Bound states of a network with three attractive vertices and one lead

The wires are AB, AC, AD, BH, CE, CF, DG, FH of length 1. A half-infinite lead starts at G. A continuous ψ has the energy ∫ψ′² + Σαψ(vertex)², with α = −1/2 at D, F and G; α = 0 at C; α = 1 at A, B, E and H. Count the levels λ = −κ² below the continuum, and bound them.

Bounds on λ and κ are rounded outwards (lower ones down, upper ones up), and for the supersolution κ coth κℓ is rounded down and κ/sinh κℓ up. Percentages and factors come from the printed bounds, and are rounded up.

For given vertex values, named after the vertices, the least energy is approached with ψ linear on the wires and nearly constant on the leads:

4A² + 3B² + 3C² + 3D²/2 + 2E² + 3F²/2 + G²/2 + 3H² − 2AB − 2AC − 2AD − 2BH − 2CE − 2CF − 2DG − 2FH
= 2(E − C/2)² + (1/2)(G − 2D)² − (1/2)(D + 2A)² + 6(A − B/6 − C/6)² + (17/6)(B − C/17 − 6H/17)² + (79/34)(C − 34F/79 − 2H/79)² + (169/158)(F − 162H/169)² + (281/169)H².

With one negative square, there is exactly one negative level.

Cutting every wire at its midpoint lowers all levels, and forcing ψ = 0 at a vertex's neighbours raises the lowest. Either way, each attractive vertex is left at the centre of a star, whose κ solves one equation.

vertex | cut star | pinned star
D, F | κ[2 tanh(κ/2)] = 1/2, κ ≤ 0.723 | unbound: Σ1/ℓ = 2 ≥ 1/2
G | κ[1 + tanh(κ/2)] = 1/2, κ ≤ 0.416 | unbound: Σ1/ℓ = 1 ≥ 1/2

So λ₁ ≥ −0.523. No pinned star binds, though the network does.

For given vertex values, the least energy plus κ²∫ψ² is a quadratic form. Its matrix Q has the diagonal α + κ×(leads) + Σκ coth κℓ and the off-diagonals −κ/sinh κℓ. At κ = 0.28, (κ coth κℓ, κ/sinh κℓ) is (1.025, 0.988) for ℓ = 1. Rounded down and applied to (27, 12, 18, 81, 9, 18, 100, 10), Q gives

A: 4.075×27 − 0.988×(12 + 18 + 81) = 0.357
B: 3.050×12 − 0.988×(27 + 10) = 0.044
C: 3.075×18 − 0.988×(27 + 9 + 18) = 1.998
D: 1.550×81 − 0.988×(27 + 100) = 0.074
E: 2.025×9 − 0.988×18 = 0.441
F: 1.550×18 − 0.988×(18 + 10) = 0.236
G: 0.805×100 − 0.988×81 = 0.472
H: 3.050×10 − 0.988×(12 + 18) = 0.86

Such a positive vector with no negative row (a supersolution) makes Q positive semidefinite, so λ₁ ≥ −0.0784. In general Q has one negative pivot for each level below −κ². Take the pivots from A to H.

At κ = 0.271 they are 4.07, 2.81, 2.81, 1.26, 1.67, 1.12, 0.014, 0.069, and at 0.27 the negative one is H's −0.16, so −0.07345 ≤ λ₁ ≤ −0.07290.

Against that upper bound, κ² of the deepest cut star overstates the binding energy by at most a factor of 7.2, and the supersolution, with κ set just above the numerical ground state's, overstates it by at most 7.6%.

With R the inverse of the zero-energy form's matrix, changing one α by −1/Rᵥᵥ makes that form singular, and a level passes through zero.

vertex | α | Rᵥᵥ | the count becomes
A | 1 | 58/281 | 2 for α < −223/58 ≈ −3.84
B | 1 | 124/281 | 2 for α < −157/124 ≈ −1.27
C | 0 | 202/281 | 2 for α < −281/202 ≈ −1.39
D | −1/2 | −330/281 | 0 for α ≥ 58/165 ≈ 0.352
E | 1 | 191/281 | 2 for α < −90/191 ≈ −0.471
F | −1/2 | 418/281 | 2 for α < −245/209 ≈ −1.17
G | −1/2 | −758/281 | 0 for α ≥ −49/379 ≈ −0.129
H | 1 | 169/281 | 2 for α < −112/169 ≈ −0.663